A four-state model of the dipole moment μ_z of phosphaethyne, bounded by hand

Phosphaethyne, HCP, is linear, in the order H–C–P along z. It has C–H = 1.08 Å and C–P = 1.54 Å. Take the Coulomb Hamiltonian Ĥ of 8 electrons (14 more are frozen) in 8 orbitals: 6σ² 7σ² 2π⁴ of Hartree–Fock (RHF) in cc-pVDZ, and the span of their 4 most occupied MP2 natural virtuals. A is the dipole moment μ_z, Σqz over all charges q, about the centre of nuclear charge (in D).

Keep only the RHF determinant Φ and the normalized parts 2π² → 3π² of ĤΦ, 2π → 3π of AΦ and 7σ 2π → 3π 8σ of ĤΦ. In that order, rounding defines a finite model. With rows separated by semicolons, the energy above Φ's, in 0.01 Eh, is
H = [0, 24, 0, 15; 24, 89, 0, 17; 0, 0, 54, −2; 15, 17, −2, 123],
and A = −0.506 + 0.1B, with
B = [0, 0, 71, 0; 0, −19, 86, 0; 71, 86, −10, 41; 0, 0, 41, 28].
Enclose ⟨B⟩ in the lowest eigenvector ψ of H, whose eigenvalue is E₀. Bounds are rounded outwards.

The bounds on s² and 2sΔ, and the second proof's energy U, are rounded up before they are used. Widths and the percentage come from the printed numbers.

Without its first row and column, H has Gershgorin discs that start at 89 − 17 = 72, 54 − 2 = 52 and 123 − 17 − 2 = 104. By interlacing, its second eigenvalue is at least β = 52. The discs of B give −208 ≤ B ≤ 188. A trial vector with mean energy U and variance σ² is within an angle of ψ whose sine s obeys s² ≤ σ²/(σ² + (β − U)²). If B has mean b and variance Δ² in it, splitting ψ along and across it gives b − 2sΔ − s²(b + 208) ≤ ⟨B⟩ ≤ b + 2sΔ + s²(188 − b).

Φ itself has U = b = 0, σ² = 24² + 15² = 801 and Δ² = 71² = 5041. So s² ≤ 801/(801 + 52²) ≈ 0.229, 2sΔ ≤ 68.0, and ⟨B⟩ lies in [−116, 112].

First-order perturbation theory gives (1, −24/89, 0/54, −15/123), and 20 times that rounds to v = (20, −5, 0, −2). Then v·v = 429, Hv = (−150, 1, 4, −31) and Bv = (0, 95, 908, −56), so U = −2943/429 ≈ −6.86014, σ² = 23478/429 − U² ≈ 7.6658, b = −363/429 ≈ −0.846 and Δ² = 836625/429 − b² ≈ 1949. So s² ≤ 7.6658/(7.6658 + 58.86²) ≈ 0.00221, 2sΔ ≤ 4.16, and ⟨B⟩ lies in [−5.5, 3.8].

Correcting each entry but the first by its residual over H_ii − U gives (20, −5 + 33.3/95.9, −4/60.9, −2 + 44.7/129.9), and 5 times that rounds to v = (100, −23, 0, −8). Then v·v = 10593, Hv = (−672, 217, 16, 125) and Bv = (0, 437, 4794, −224), so U = −73191/10593 ≈ −6.909374, σ² = 514554/10593 − U² ≈ 0.83546, b = −8259/10593 ≈ −0.780 and Δ² = 23223581/10593 − b² ≈ 2192. So s² ≤ 0.83546/(0.83546 + 58.909²) ≈ 0.000241, 2sΔ ≤ 1.46, and ⟨B⟩ lies in [−2.3, 0.8].

A second proof needs no gap. If H + λB − L is positive, its mean in ψ gives λ⟨B⟩ ≥ L − E₀ ≥ L − U, with U = −6.9093 from the last v. Each L is just under the lowest eigenvalue of H + λB, found numerically, at the best of 12 round λ of each sign. For λ = 0.01 and L = −6.9298 that matrix is [6.9298, 24, 0.71, 15; 24, 95.7398, 0.86, 17; 0.71, 0.86, 60.8298, −1.59; 15, 17, −1.59, 130.2098]. Eliminating from the last row up, exactly but shown rounded, leaves [5.20182, 22.04162, 0.89317; 22.04162, 93.52031, 1.06759; 0.89317, 1.06759, 60.81038], then [5.1887, 22.02594; 22.02594, 93.50156], and finally 5.1887 − 22.02594²/93.50156 ≈ 0.0001. All pivots are positive, so ⟨B⟩ ≥ (−6.9298 + 6.9093)/0.01 = −2.05.

For λ = −0.01 and L = −6.9088 that matrix is [6.9088, 24, −0.71, 15; 24, 96.0988, −0.86, 17; −0.71, −0.86, 61.0088, −2.41; 15, 17, −2.41, 129.6288]. Eliminating from the last row up, exactly but shown rounded, leaves [5.17307, 22.03284, −0.43113; 22.03284, 93.86936, −0.54394; −0.43113, −0.54394, 60.96399], then [5.17003, 22.029; 22.029, 93.8645], and finally 5.17003 − 22.029²/93.8645 ≈ 5×10⁻⁵. All pivots are positive, so ⟨B⟩ ≤ (−6.9088 + 6.9093)/(−0.01) = −0.05.

The second proof's interval is 1.6 times narrower than the first proof's best. Together they put ⟨B⟩ in [−2.05, −0.05], and this model's ⟨A⟩ in [−0.711, −0.511] D. Diagonalization (uncertified) gives E₀ = −6.9157, a second eigenvalue of 53.9 against β = 52, and ⟨B⟩ = −1.048, of whose size the width is 191%. With all ¹A₁ states of these orbitals, ⟨A⟩ would be −0.48; the bounds cover neither the truncation nor the rounding.